TM gap above band 2 of a rectangular photonic crystal of round rods, with plane group p2mg

Light in the plane of an infinite crystal obeys −∇²E = (2πν)² εE, for the field perpendicular to the plane, where ν is 1 over the vacuum wavelength. The cell is spanned by perpendicular vectors of lengths 1 and 0.8. With centres in fractional coordinates, ε = 16 in discs of radius 0.12 centred at (1/4, 0.35) and (3/4, 0.65); and ε = 1 elsewhere. Bound max ν₂(k) and min ν₃(k) over the Brillouin zone.

Bounds, including that on |k|, are rounded outwards (lower ones down, upper ones up). So are the percentages that bound gap/midgap, which come from the printed bounds on ν.

Wave vectors are listed in the reciprocal basis, so exp(2πi G·r) is periodic for integers G = (h, j), and |G|² = h² + 1.5625j². The discs fill f = 2×π×0.12²/0.8 ≈ 0.113097 of the cell. So ε has mean 2.696 and Fourier coefficients 15 × f F S, where F = 2J₁(x)/x at x = 2π|G| × radius, and S is the mean of exp(−2πi G·r) over the centres. These are the first few, with each entry calculated from unrounded values:

G | G² | x | F | S | coefficient
(1, 0) | 1 | 0.75 | 0.931 | 0 | 0
(0, 1) | 1.5625 | 0.94 | 0.893 | −0.588 | −0.890
(1, 1) | 2.5625 | 1.21 | 0.829 | −0.809 | −1.137
(2, 0) | 4 | 1.51 | 0.741 | −1 | −1.258
(2, 1) | 5.5625 | 1.78 | 0.654 | 0.588 | 0.652
(0, 2) | 6.25 | 1.88 | 0.617 | −0.309 | −0.323
(1, 2) | 7.25 | 2.03 | 0.566 | 0.951 | 0.913

Write [g] for a function's matrix in the kept plane waves. Ritz's method, with [ε], gives upper bounds. By Cauchy–Schwarz, multiplication by a positive g is at least the operator that is [1/g]⁻¹ on those waves and 0 on the rest. Apply that to g = c − ε, with a constant c > 16. The omitted waves then decouple and see ε = c. So replacing [ε] by c − [1/g]⁻¹ gives lower bounds, so long as each omitted wave has |k + G|² ≥ cν².

Symmetry and time reversal leave 1/4 of the zone, a quadrilateral with corners Γ = (0, 0), X = (1/2, 0), Y = (0, 1/2) and S = (1/2, 1/2). There |k| ≤ 0.8004, so c = (least omitted |G| − 0.8004)²/0.77², rounded down, serves up to ν = 0.77. Where a coarse search puts the edges:

waves | next G² | c | ν₂ at Γ | ν₃ at (1/4, 1/2) | time
15 | 6.25 | 4.87 | ≤ 0.413, no lower bound | ≤ 0.667, no lower bound | 4 ms
47 | 18.0625 | 20 | [0.367, 0.397] | [0.557, 0.635] | 10 ms
133 | 55.0625 | 73.9 | [0.3932, 0.3964] | [0.6179, 0.6235] | 39 ms
353 | 140.5625 | 206 | [0.39558, 0.39619] | [0.6216, 0.6228] | 0.3 s

With 353 waves, the symmetry points and corners have:

k | vacuum ν² | ν₂ | ν₃
Γ | 0, 1 (×2) | [0.395, 0.397] | [0.700, 0.702]
X | 1/4 (×2), 29/16 (×4) | [0.277, 0.278] | [0.722, 0.724]
Y | 0.39 (×2), 1.39 (×4) | [0.362, 0.364] | [0.627, 0.629]
S | 0.64 (×4) | [0.348, 0.350] | [0.646, 0.648]

The quadratic form is convex in k. So on a triangle, the top Ritz value in the centre's two lowest states is greatest at a corner, and bounds ν₂ from above. Five triangles give ν₂ ≤ 0.4214:

corners | its ν there
Γ, Y, (1/4, 1/4) | 0.4214, 0.4013, 0.3864
Γ, (1/4, 0), (1/4, 1/4) | 0.4138, 0.3721, 0.3808
(1/4, 0), X, (1/4, 1/4) | 0.3695, 0.2962, 0.3889
(1/4, 1/4), Y, S | 0.3943, 0.3908, 0.3915
(1/4, 1/4), X, S | 0.3862, 0.3046, 0.4075

For ν₃, take the lower-bound form, replace it by its tangent in k at the centre, and add a large penalty, of rank two, on its own two lowest states there. The least eigenvalue is then at most ν₃², and concave in k, so it's least at a corner. Five triangles give ν₃ ≥ 0.5794:

corners | its ν there
Γ, (0, 1/4), (1/4, 1/4) | 0.6871, 0.6717, 0.6531
Γ, X, (1/4, 1/4) | 0.6689, 0.6873, 0.6511
(0, 1/4), Y, (1/4, 1/4) | 0.6705, 0.5902, 0.6463
(1/4, 1/4), Y, S | 0.6412, 0.5859, 0.5990
(1/4, 1/4), X, S | 0.6542, 0.6877, 0.5794

Now bisect the worst cell repeatedly, each half keeping its parent's bound if that is better.

triangles | max ν₂ ≤ | min ν₃ ≥ | gap/midgap ≥ | time
2 + 2 | 0.4509 | 0.5222 | 14.6% | 0.2 s
5 + 5 | 0.4214 | 0.5794 | 31.5% | 0.6 s
20 + 20 | 0.3974 | 0.6163 | 43.1% | 2.3 s
80 + 80 | 0.3962 | 0.6216 | 44.2% | 9.1 s

So 0.3962 < ν < 0.6216 has no TM mode. Conversely ν₂ ≥ 0.39558 at Γ and ν₃ ≤ 0.6228 at (1/4, 1/2), which encloses both edges and limits the ratio to 44.7%. Before rounding, the cutoff's uncertainty in those two levels makes up nearly all of the enclosures' combined width. Those two Ritz states hold 94% and 50% of their electric energy where ε = 16.

TE modes fill this gap: band 1 runs from 0 at Γ to above 0.647 at S.

With 147 waves and other sizes:

radius | max ν₂ | min ν₃
0.105 | [0.422, 0.430] | [0.660, 0.669]
0.115 | [0.401, 0.407] | [0.631, 0.640]
0.125 | [0.383, 0.388] | [0.598, 0.608]
0.135 | [0.367, 0.372] | [0.566, 0.575]

Raising ε anywhere lowers every frequency, so 0.43 < ν < 0.566 stays free of TM modes even if each radius errs independently by up to 0.015.